Free energy of the Ising antiferromagnet in a field on the Lieb lattice

The infinite Lieb lattice has sites A, B and C in each cell (x,y). The bonds are A–B, A–B(−1,0), A–C, A–C(0,−1) and their translates, where a bare letter means cell 0. Each site has a spin + or −, and δᵢⱼ is 1 for equal spins and 0 otherwise, while uᵢ is 1 for + and 0 for −. The Boltzmann weight has a factor (1/8)^δᵢⱼ for each bond and 4^uᵢ for each site. Up to a shift of the energy's zero, that is H = −ΣJσᵢσⱼ − hΣσᵢ with βJ = −1.040 and βh = 0.693. Z sums these weights on a box of N sites with free boundaries. Bound p = lim (ln Z)/N, which is −βf per site.

Bounds are rounded outwards (lower ones down, upper ones up). Gaps and percentages come from the printed numbers.

Give the states +, − independent probabilities (1/568, 567/568) on A; (202/203, 1/203) on B and C. By Gibbs–Bogoliubov, p is at least any state's entropy plus its mean log weight, here 0.0250 + 0.0089 ln(1/8) + 0.6640 ln 4, so p ≥ 0.9269.

Order the sites by y, then x, then letter, and write the weight as a product of one factor W per site, which depends on that site and on a few earlier ones, its shield. Summing over the last site turns its W into a number R(shield), and so on backwards, so each site multiplies Z by between min R and max R. Moving a positive factor from some sites in one W to their translates in another leaves p unchanged, and can make R more even. Each site is numbered 0, and its shield 1, 2, … is the first k of its list, but always includes those before the semicolon, with which it interacts.
A: B(−1,0), C(0,−1); C(1,−1), C(−1,0), C(2,−1), C(−2,0), C(3,−1), C(−3,0)
B: A; C(1,−1), C(2,−1), C(3,−1), C(−1,0), C(4,−1), C(−2,0), C(5,−1)
C: A; C(−1,0), C(−2,0), B, C(1,−1), C(2,−1), C(−3,0), C(3,−1)

With nothing moved, only the sites that interact with site 0 matter.
A: W = (1/8)^(δ₀₁ + δ₀₂) · 4^u₀, so R(++) = 1/16 + 1 = 17/16, R(+−) = R(−+) = 1/2 + 1/8 = 5/8, R(−−) = 4 + 1/64 = 257/64.
B: W = (1/8)^δ₀₁ · 4^u₀, so R(+) = 1/2 + 1 = 3/2, R(−) = 4 + 1/8 = 33/8.
C: W = (1/8)^δ₀₁ · 4^u₀, so R(+) = 1/2 + 1 = 3/2, R(−) = 4 + 1/8 = 33/8.
Hence 5/8 × 3/2 × 3/2 ≤ e^(3p) ≤ 257/64 × 33/8 × 33/8, and 0.113 ≤ p ≤ 1.409.

At k = 1, move factors from 1 of A to 0 of B; 2 of A to 0 of C; 1 of B to 0 of A and 1 of C to 0 of A.
A: W = (1/8)^(δ₀₁ + δ₀₂) · 4^(−u₀) · (1/2)^(u₁ + u₂), so R(++) = 1/1024 + 1/4 = 257/1024, R(+−) = R(−+) = 1/64 + 1/16 = 5/64, R(−−) = 1/4 + 1/64 = 17/64.
B: W = (1/8)^δ₀₁ · 4^(u₀ + u₁) · 2^u₀, so R(+) = 2×4 = 8, R(−) = 8 + 1/8 = 65/8.
C: W = (1/8)^δ₀₁ · 4^(u₀ + u₁) · 2^u₀, so R(+) = 2×4 = 8, R(−) = 8 + 1/8 = 65/8.
Hence 5/64 × 8 × 8 ≤ e^(3p) ≤ 17/64 × 65/8 × 65/8, and 0.536 ≤ p ≤ 0.955.

At k = 2, move factors from 1,2 of A to 0,2 of B; 1 of A to 0 of B; 2 of A to 0 of C; 1 of B to 0 of A; 2 of B to 0 of C and 1 of C to 0 of A.
A: W = (1/8)^(δ₀₁ + δ₀₂) · 4^u₀ · (5/16)^δ₁₂ · (9/19)^(u₁ + u₂) · (5/18)^u₀ · (4/21)^u₀, so R(++) = 0.00023 + 0.07012 = 0.07035, R(+−) = R(−+) = 0.01253 + 0.05921 = 0.07174, R(−−) = 0.06614 + 0.00488 = 0.07102.
B: W = (1/8)^δ₀₁ · 4^u₀ · (16/5)^δ₀₂ · (19/9)^u₀ · (18/5)^u₁ · (4/7)^u₂, so R(++) = 1216/175 + 72/35 = 1576/175, R(+−) = 19/5 + 288/25 = 383/25, R(−+) = 4864/315 + 1/14 = 9773/630, R(−−) = 76/9 + 2/5 = 398/45.
C: W = (1/8)^δ₀₁ · 4^u₀ · (19/9)^u₀ · (7/4)^u₀ · (21/4)^u₁, so R(++) = R(+−) = 931/96 + 21/4 = 1435/96, R(−+) = R(−−) = 133/9 + 1/8 = 1073/72.
Hence, rounding outwards, 0.07034 × 398/45 × 1073/72 ≤ e^(3p) ≤ 0.07175 × 9773/630 × 1435/96, and 0.742 ≤ p ≤ 0.938.

Next, arbitrary moved factors are optimized for each side separately, the lower one by a local search. The upper bound is then the Markov entropy decomposition, which replaces the entropy per site by that of a site given its shield. Gaps are relative to Δ = p, the gain over uniformly random states, which is 0.928 at the midpoint of the best bounds.
k | shield states | p ≥ | p ≤ | gap/Δ | time
1 | 8 | 0.9275 | 0.9361 | 0.93% | 0.2 s
2 | 12 | 0.9276 | 0.9297 | 0.23% | 0.2 s
3 | 24 | 0.92761 | 0.92779 | 0.019% | 0.3 s
4 | 48 | 0.927615 | 0.927669 | 0.0058% | 0.4 s
6 | 192 | 0.92761600 | 0.92761664 | 6.9×10⁻⁵% | 0.6 s
8 | 768 | 0.927616002 | 0.927616019 | 1.8×10⁻⁶% | 2 s

The Bethe approximation, 0.92761588, lies 1.3×10⁻⁵% of Δ below the best lower bound. At k = 6, the upper bound is 1.409 with nothing moved, 0.93609 with one-site factors, 0.92762530 with pairs, 0.92761666 with triples and 0.92761664 with four-site factors, as with all factors.

The local distribution that attains the k = 8 upper bound has, uncertified, ⟨δᵢⱼ⟩ = 0.006 and ⟨uᵢ⟩ = 0.664, against 0.007 and 0.664 in the product state. With the weight 4^(uᵢ) changed to w^(uᵢ), w = 2000/501 gives p ≤ 0.926288886 and w = 501/125 gives p ≤ 0.928943164. As p is convex in ln w, with slope ⟨uᵢ⟩, chords to p ≥ 0.927616002 prove 0.664221 ≤ ⟨uᵢ⟩ ≤ 0.664245, averaged over sites.